A Delsarte–Yudin test of the axes through a cyclic code of length 30 and dimension 8 over GF(2) as a ground state of −r on ℝP²⁹

N = 128 undirected axes in ℝ³⁰ act as classical particles. Two at an angle θ have the distance r = sin θ. The energy E sums −r over all 8128 pairs, and E₀ is its minimum. The candidate is the axes through the sequences of length 30 over GF(2) that obey the linear recurrence with characteristic polynomial z⁸ + z⁷ + z⁴ + z³ + z² + 1, with each symbol replaced by ±1 and the whole vector normalized.

Bounds are rounded outwards (lower ones down, upper ones up). Unlike other decimals, differences from a bound (also as percentages) use its printed value, and shares of the slack are rounded so that they add up.

Words that differ in w places have the inner product 1 − (1/15)w. The code is linear, and listing it gives each word's partners as 18 at w = 10, 30 at w = 12, 15 at w = 14, 128 at w = 15, 15 at w = 16, 30 at w = 18, 18 at w = 20, 1 at w = 30. Opposite points share an axis, so the counts at ± each inner product are added and halved.

With t = cos²θ, a pair has f(t) = −(1 − t)^(1/2). The zonal polynomials of ℝP²⁹ are P₁ = (30t − 1)/29, P₂ = (1088t² − 192t + 3)/899, P₃ = (15504t³ − 6120t² + 510t − 5)/9889, … Decimals are calculated from unrounded values, and then rounded.
t | partners n | f | P₁ | P₂ | P₃
0 | 64 | −1 | −1/29 | 3/899 | −5/9889
1/225 | 15 | −0.9977753 | −13/435 | 0.0024117 | −0.00028849
1/25 | 30 | −0.9797959 | 1/145 | −1837/561875 | 0.00066743
1/9 | 18 | −0.942809 | 7/87 | −397/72819 | −637/2403027
So E/N = ½ Σ n f = −62.66553. The candidate's structure factors S_k = 1 + Σ n P_k are S₁ = 0, S₂ = 1.0535, S₃ = 0.97857, so it's a 1-design. Any configuration's S_k are sums of squares, and for h = Σ c_k P_k,
2E/N = 128c₀ − h(1) + Σ n (f − h) + Σ_(k≥1) c_k S_k.
A bound needs h ≤ f and c₁, c₂, … ≥ 0.

Interpolating f at its own 0, 1/225, 1/225, 1/25, 1/25, 1/9, 1/9 gives Newton coefficients −1, 0.5005568, 0.1255579, 0.06446653, 0.0416124, 0.03194228, 0.02646608, and h = −0.9829098 + 0.5073052 P₁ + 0.1296253 P₂ + 0.06503591 P₃ + 0.03748395 P₄ + 0.01831091 P₅ + 0.004859221 P₆. It proves E₀/N ≥ −62.7961, and misses the candidate by (c₂S₂ + c₃S₃ + c₄S₄ + c₅S₅ + c₆S₆)/2 ≈ 0.131.

With S₁ = 0 the 127 partners have the mean t = 49/1905, so Jensen's inequality suggests a tangent nearby. At t = 1/30, f = −0.9831921 and f′ = 0.5085476, so the tangent is h = −0.9831921 + 0.491596 P₁. The slack f − h = (t − 1/30)² f⁽²⁾(ξ)/2 is nonnegative, like every derivative of f. Hence E₀/N ≥ (128c₀ − h(1))/2 ≈ (128 × (−0.9831921) − (−0.491596))/2, and
−62.6785 ≤ E₀/N ≤ −62.6655.

These bounds differ by 0.0130, which is 5.2% of the 0.251 saved over random positions. Of the slack, 35.5% comes from t = 0, 6.2% from t = 1/225, 0.7% from t = 1/25 and 57.6% from t = 1/9. The candidate is not a ground state: numerical descent reaches a verified E/N ≤ −62.6769, which is below the candidate's E/N by 0.0114, or 88% of the gap. So −62.6785 ≤ E₀/N ≤ −62.6769.